30 strictly correlated electrons in a harmonic dot

In the continuous plane, 30 electrons have the angle-averaged density ρ of oscillator orbitals of unit length, with four internal states. By radial nodes and angular momentum, the occupations are 4 in (0, 0), 8 in (0, 1), 8 in (0, 2), 4 in (1, 0) and 6 in (0, 3). Pairs at distance d repel with w = 1/d − 1/√(d² + 4). V is the least mean repulsion of any plan, a joint distribution of the 30 positions with density ρ.

Bounds on V are rounded outwards (lower ones down, upper ones up), and percentages come from the printed numbers unless stated otherwise.

A first bound uses only ∫r²ρ = 4·1 + 8·2 + 8·3 + 4·3 + 6·4 = 80. As Σ_{i<j} d² = 30Σ|r_i|² − |Σr_i|², the mean d² of the 435 pairs is at most (2/29)·80 ≈ 5.52, and since w is falling and convex in d², V is at least 435 times w at that d²: V ≥ 44.

Upper bounds. The mean number N(r) within r is 1, 2, … at r = 0.364, 0.529, 0.661, 0.775, 0.874, 0.963, 1.04, 1.12, 1.18, 1.25, 1.30, 1.36, 1.42, 1.47, 1.52, 1.58, 1.63, 1.68, 1.73, 1.79, 1.85, 1.91, 1.97, 2.04, 2.11, 2.20, 2.30, 2.44, 2.64. Cut ρ into 3000 thin annuli of equal weight, deal them into 100 equally likely configurations, optimize each one's angles and rotate it at random. Placing electrons at N(r) = t, 1 + t, 2 + t, … for 0 < t < 1 gives V ≤ 106.935, the zigzag t, 2 − t, 2 + t, 4 − t, 4 + t, … gives 106.754, and annealing the deal gives 106.479 (38 s).

Lower bounds. Suppose w ≥ g = u(r) + u(r′) + Σ_{l≤L} K_l(r, r′) cos lθ at all radii and mutual angles θ, where each kernel K_l is positive semidefinite. Summed over all pairs and self-pairs, its term is a sum of squared multipole moments, which average at least those of ρ (zero for l > 0). So V ≥ 29∫ρu + ½∬ρρK₀ − ½Σ∫ρK_l(r, r). A semidefinite program finds g in 22 radial splines, and interval arithmetic checks it everywhere, lowering it slightly where needed. Gaps to the best plan are relative to its repulsion:
L | unknowns | V ≥ | gap | time | g at r = r′ = 1.5
0 | 253 | 36.170 | 66% | 6 s | 0.0560
1 | 506 | 64.194 | 40% | 8 s | 0.1284 + 0.1365 cos θ
2 | 759 | 81.587 | 23% | 8 s | 0.1953 + 0.2431 cos θ + 0.1038 cos 2θ
3 | 1012 | 91.903 | 14% | 11 s | 0.2494 + 0.3305 cos θ + 0.1784 cos 2θ + 0.0744 cos 3θ
4 | 1265 | 98.006 | 8.0% | 13 s | 0.2917 + 0.3979 cos θ + 0.2351 cos 2θ + 0.1235 cos 3θ + 0.0506 cos 4θ
6 | 1771 | 103.743 | 2.6% | 21 s | 0.3511 + 0.4957 cos θ + 0.3196 cos 2θ + 0.1957 cos 3θ + 0.1127 cos 4θ + 0.0581 cos 5θ + 0.0222 cos 6θ
8 | 2277 | 105.623 | 0.80% | 32 s | 0.3877 + 0.5597 cos θ + 0.3748 cos 2θ + 0.2445 cos 3θ + 0.1546 cos 4θ + 0.0934 cos 5θ + 0.0525 cos 6θ + 0.0256 cos 7θ + 0.0096 cos 8θ
12 | 3289 | 106.285 | 0.18% | 68 s | 0.4149 + 0.6082 cos θ + 0.4189 cos 2θ + 0.2838 cos 3θ + 0.1895 cos 4θ + 0.1239 cos 5θ + 0.0784 cos 6θ + 0.0474 cos 7θ + 0.0269 cos 8θ + 0.0139 cos 9θ + 0.0063 cos 10θ + 0.0022 cos 11θ + 0.0005 cos 12θ

So 106.285 ≤ V ≤ 106.479. What follows is uncertified. In the best plan, multipole fluctuations account for 3% of the unrounded gap (l = 1), 3% (l = 2), 2% (l = 3), 2% (l = 4), 3% (l = 5) and 2% (l = 8). The rest is any other l, w − g on the plan's pairs, and discretization.

The bound's derivative approximates the Kantorovich potential v = δV/δρ; a trap −v would balance the repulsion. The last three columns are averages over the best plan, for an electron at r and for the count within r:
r | N(r) | ρ | v − v(3) | outward force | distance to nearest neighbour | count's variance
0.16 | 0.20 | 2.5 | 9.46 | 0.81 | 0.68 | 0.2
0.28 | 0.60 | 2.4 | 9.35 | 1.2 | 0.64 | 0.2
0.75 | 3.77 | 1.9 | 8.60 | 2.0 | 0.71 | 0.3
1 | 6.46 | 2.0 | 8.05 | 2.5 | 0.72 | 0.2
1.3 | 10.92 | 2.1 | 7.13 | 3.8 | 0.72 | 0.8
1.4 | 12.69 | 2.1 | 6.74 | 4.2 | 0.72 | 0.8
1.6 | 16.46 | 1.9 | 5.80 | 5.1 | 0.73 | 1.0
1.8 | 20.18 | 1.6 | 4.72 | 5.6 | 0.74 | 1.4
2 | 23.44 | 1.2 | 3.62 | 5.4 | 0.79 | 0.6
2.2 | 25.99 | 0.78 | 2.61 | 4.7 | 0.88 | 0.7
2.8 | 29.46 | 0.12 | 0.464 | 2.6 | 1.2 | 0.2
3 | 29.77 | 0.054 | 0 | 2.1 | 1.4 | 0.2

How closely the rounded series for g follow w at r = r′ = 1.5:
θ | w | L = 1 | L = 2 | L = 4 | L = 12
15° | 2.0631 | 0.2602 | 0.5200 | 0.9923 | 1.6490
30° | 0.8218 | 0.2466 | 0.4577 | 0.7285 | 0.8217
45° | 0.4374 | 0.2249 | 0.3672 | 0.4351 | 0.4354
60° | 0.2667 | 0.1967 | 0.2650 | 0.2243 | 0.2662
75° | 0.1783 | 0.1637 | 0.1683 | 0.1291 | 0.1783
90° | 0.1284 | 0.1284 | 0.0915 | 0.1072 | 0.1282
105° | 0.0985 | 0.0931 | 0.0425 | 0.0977 | 0.0985
120° | 0.0799 | 0.0602 | 0.0219 | 0.0734 | 0.0799
150° | 0.0611 | 0.0102 | 0.0367 | 0.0394 | 0.0611
180° | 0.0560 | −0.0081 | 0.0560 | 0.0560 | 0.0560

Each program's dual is a relaxed pair distribution. In any plan 30 + 2⟨Σ_{i<j} cos lθ⟩ is a mean square, but these distributions need to keep it nonnegative only for l ≤ L:
l | L = 1 | L = 2 | L = 4 | L = 12 | plan
1 | 0.1 | 0.3 | 0.2 | 0.2 | 0.2
2 | −831 | 0.6 | 0.4 | 1.5 | 1.5
3 | 115 | −816 | 4 | 1.1 | 1.2
4 | 873 | 131 | 1.5 | 1.1 | 1.6
5 | −108 | 91 | −740 | 10 | 9
6 | −782 | 834 | 158 | 9 | 9